Frustrating spins 1/2 on a pair of butterflies sharing a body site

All 7 sites have spin s = 1/2. H = Σ J Sᵢ·Sⱼ over 10 bonds:
J = 2 on 1–2, 2–3
J = 1 on 1–4, 1–5, 3–6, 3–7
J = x on 2–4, 2–5, 2–6, 2–7
As x rises from 0, bound the first point x* at which the ground state's total spin changes.

Bounds are rounded outwards (lower ones down, upper ones up), and the intercepts and slopes of the states' lines are rounded up. Percentages come from the printed bounds.

Write H = A + xB. For x ≤ 0, Lieb–Mattis applies to the sublattices {1,3} and {2,4,5,6,7}, of spins 2×1/2 = 1 and 5×1/2 = 5/2, so S = 3/2. Let E be the lowest energy with S = 3/2, and F that of the other 3 sectors. Certified diagonalization (<0.1 s) gives, at x = 0:
S | multiplets | energy ≥ | slope ⟨B⟩ ≤
1/2 | 14 | −3.001 | 0.422
3/2 | 14 | −3.263 | 0.810
5/2 | 6 | −1.501 | 0.301
7/2 | 1 | 1.999 | 1.001

Split B into solvable pieces, with S(…) summing spins:
  S₂·S(4,5,6,7) ≥ −(1/2)×(2 + 1) = −1.5
So B ≥ −1.5. By Weyl, F ≥ −3.001 − 1.5x while E's state at x = 0 gives E ≤ −3.262 + 0.81x, so x* ≥ 0.261/2.31 ≥ 0.112.

E and F are concave, so they lie above their chords and below their states' lines ⟨A⟩ + x⟨B⟩. The spin holds while one of E's lines is under F's chords, and has changed once one of F's lines is under E's chords. A coarse scan first finds the spin changed at x = 1, so start there.
x = 1: E ≥ −2.721 with line −2.722 + 0.003x, and F ≥ −2.823 (S = 1/2) with line −1.937 − 0.885x.
  −3.262 + 0.81x minus F's chord is −0.261 at 0 and 0.371 at 1, so x* ≥ 1×0.261/0.632 ≥ 0.41.
  −1.937 − 0.885x minus E's chord is 1.326 at 0 and −0.101 at 1, so x* ≤ 1×1.326/1.427 ≤ 0.93.
x = 0.7: E ≥ −2.793 with line −3.099 + 0.44x, and F ≥ −2.715 (S = 1/2) with line −2.987 + 0.391x.
  [0, 0.7] is safe: at worst, at 0.7, −2.791 < −2.715.
  −3.099 + 0.44x minus F's chord is −0.076 at 0.7 and 0.164 at 1, so x* ≥ 0.7 + 0.3×0.076/0.24 ≥ 0.79.
  −1.937 − 0.885x minus E's chord is 0.2365 at 0.7 and −0.101 at 1, so x* ≤ 0.7 + 0.3×0.2365/0.3375 ≤ 0.92.
x = 0.85: E ≥ −2.74 with line −2.952 + 0.251x, and F ≥ −2.701 (S = 1/2) with line −2.073 − 0.738x.
  [0.7, 0.85] is safe: at worst, at 0.85, −2.738 < −2.701.
  −2.952 + 0.251x minus F's chord is −0.03765 at 0.85 and 0.122 at 1, so x* ≥ 0.85 + 0.15×0.03765/0.15965 ≥ 0.885.
  −2.073 − 0.738x minus E's chord is 0.0397 at 0.85 and −0.09 at 1, so x* ≤ 0.85 + 0.15×0.0397/0.1297 ≤ 0.896.
x = 0.9: E ≥ −2.7293 with line −2.8854 + 0.1736x, and F ≥ −2.7392 (S = 1/2) with line −2.0296 − 0.7882x.
  −2.8854 + 0.1736x minus F's chord is −0.03684 at 0.85 and 0.01004 at 0.9, so x* ≥ 0.85 + 0.05×0.03684/0.04688 ≥ 0.8892.
  −2.0296 − 0.7882x minus E's chord is 0.04043 at 0.85 and −0.00968 at 0.9, so x* ≤ 0.85 + 0.05×0.04043/0.05011 ≤ 0.8904.

So 0.8892 ≤ x* ≤ 0.8904. The width is 0.13% of the lower end, and Weyl's bound reached 13% of that end. To first order in x, S = 1/2 would cross at (−3.001 + 3.263)/(0.81 − 0.422) ≈ 0.675. Classical spins start to cant near 0.500. Further diagonalization finds a ground state with S = 1/2 at x = 0.893, 1, 1.5, 2, 3, 5 and 10.